Stretching zero-point energy of 3-methylselenophene

Consider the 6 bonds to hydrogen of 3-methylselenophene (SMILES Cc1cc[se]c1), leaving out all other motion: 1 and 2 are C–H (1.103 Å, a = 1.95 Å⁻¹); 3 is C–H (1.100 Å, a = 1.93 Å⁻¹); 4 is C–H (1.090 Å, a = 1.91 Å⁻¹); 5 is C–H (1.089 Å, a = 1.91 Å⁻¹); 6 is C–H (1.093 Å, a = 1.92 Å⁻¹). With Δrᵢ a bond's extension and aᵢ its Morse parameter, let xᵢ = aᵢΔrᵢ ∈ ℝ, pᵢ = −i∂/∂xᵢ and yᵢ = 1 − exp(−xᵢ). Wilson's kinetic matrix and B3LYP/def2-SVP force constants, rounded and without couplings under 0.4%, give symmetric matrices g and f. In cm⁻¹, H = p·gp + y·fy, with

p·gp = 68.9(p₁² + p₂²) + 67.5p₃² + 66.1(p₄² + p₅²) + 66.8p₆² − 3.1p₁p₂ − 3.2(p₁p₃ + p₂p₃),
y·fy = 34400(y₁² + y₂²) + 36100y₃² + 39600y₄² + 39800y₅² + 38100y₆² + 500y₁y₂ + 320(y₁y₃ + y₂y₃).

Bound its lowest eigenvalue E. All claims are about this model, not about experiment.

Bounds, including any figure marked "at least", are rounded outwards (lower ones down, upper ones up); within lower bounds, ε and d·η/2 are rounded up, and the bonds' energies down. The percentages below come from the printed numbers.

Uncoupled, each bond would be a Morse oscillator with energy √(gᵢᵢfᵢᵢ) − gᵢᵢ/4, in all 2·1522.3074 + 1544.1343 + 1601.3625 + 1605.4429 + 1578.6307 = 9374.1852. Since |2gᵢⱼpᵢpⱼ| ≤ ε(gᵢᵢpᵢ² + gⱼⱼpⱼ²) for ε = |gᵢⱼ|/√(gᵢᵢgⱼⱼ), and likewise for f, paying for the cross terms leaves the shares (0.953, 0.953, 0.952, 1, 1, 1) of the gᵢᵢ and (0.987, 0.987, 0.99, 1, 1, 1) of the fᵢᵢ. So E ≥ 2·1476.7 + 1499.38 + 1601.36 + 1605.44 + 1578.63 = 9238.21, and with one quantum in bond 1 the next level is at least 12093.12.

Completing a square with any vector field F(x) gives p·gp ≥ div F − F·g⁻¹F. Take F = N(y − η) for a matrix N with diagonal d, so that div F = Σdᵢ(1 − yᵢ), and put η = f⁻¹d/2. What remains is a quadratic form, and

E ≥ tr N − d·η/2 whenever f − Nᵀg⁻¹N ⪰ 0.

For N = diag(1512.5, 1512.5, 1531, 1617.8, 1621.9, 1595.3) that matrix has the pivots 1160, 932, 1.55, 4.28, 3.33, 1.47, and E ≥ 9391 − 98.70. The choice N = √(gf) makes the matrix vanish. Its trace is half the sum of the harmonic frequencies 3034.4, 3102.2, 3141.6, 3190.7, 3235.8, 3243.9, which before their rounding is at least 9474.3027. It has d = (1539.21, 1539.21, 1560.70, 1617.89, 1621.97, 1595.33) and η = (0.0221, 0.0221, 0.0214, 0.0204, 0.0204, 0.0209), whose unrounded values give d·η/2 ≤ 100.5002.

From above, take the product of exp(−bᵢ(1 − mᵢ)xᵢ + bᵢyᵢ), with b = (22.34, 22.34, 23.13, 24.48, 24.54, 23.88) and means ⟨y⟩ = m = (0.0221, 0.0221, 0.0214, 0.0204, 0.0204, 0.0209). Its energy is 4637.124 (kinetic) + 4637.248 (variances) + 100.367 (m·fm). Ritz's method multiplies it by polynomials in y. Each distance below is to the best opposite bound, 9373.809663 or 9373.809664, relative to the anharmonic correction 100.5002.

method | bound | distance | time
N diagonal | ≥ 9292.30 | 81% | 30 ms
N on bonds that meet (12 entries) | ≥ 9373.8025 | 0.0071% | 20 ms
N full (36 entries) | ≥ 9373.8025 | 0.0071% | 4 ms
degree 0 (1 function) | ≤ 9374.74 | 0.93% | 40 ms
degree 2 (28 functions) | ≤ 9373.824 | 0.014% | 40 ms
degree 4 (210 functions) | ≤ 9373.809687 | 2.4×10⁻⁵% | 60 ms
degree 6 (924 functions) | ≤ 9373.809664 | 1.0×10⁻⁶% | 60 ms

Temple's inequality, with the variance 0.001499 at degree 6 and the next level's bound 12093.12, gives E ≥ 9373.809663. That beats the full N. So 9373.809663 ≤ E ≤ 9373.809664 for 3-methylselenophene, and the uncoupled value is too high by at least 0.37.

Forcing some entries of N to zero, and maximizing its trace again, shows what the 5 kinds of pair with the largest |NᵢⱼNⱼᵢ| are worth; the loss is the fall in the lower bound. Couplings are relative to the geometric mean of the diagonal, and the correlation of the y's is the Ritz state's.

pairs | bonds | in g | in f | correlation | loss
(1,3) (2,3) | C–H, C–H | −0.023 | 0.005 | −0.014 | 41
(1,2) | C–H, C–H | −0.022 | 0.007 | −0.015 | 23
(1,4) (2,4) | C–H, C–H | 0 | 0 | 0.000 | <0.3
(1,5) (2,5) | C–H, C–H | 0 | 0 | 0.000 | <0.3
(1,6) (2,6) | C–H, C–H | 0 | 0 | 0.000 | <0.3

For other masses, recalculate the full N, and the Ritz value at degree 6 with b and m adapted to the new g. A deuteron on bond 1 makes g₁₁ = 37.12 and 8971.8575 ≤ E ≤ 8971.8657. A deuteron on bond 3 makes g₃₃ = 36.37 and 8966.0675 ≤ E ≤ 8966.0757. A deuteron on bond 4 makes g₄₄ = 35.61 and 8951.0374 ≤ E ≤ 8951.0446. A deuteron on bond 5 makes g₅₅ = 35.61 and 8949.9519 ≤ E ≤ 8949.9591. A deuteron on bond 6 makes g₆₆ = 35.99 and 8957.1649 ≤ E ≤ 8957.1721. In this model deuterium therefore prefers bond 5 (C–H), by at least 1.0 cm⁻¹.

Gaps and ratios use the printed bounds unless stated. Intermediate decimals and uncertified values are each rounded from full precision. The final lower bound is from Temple's inequality.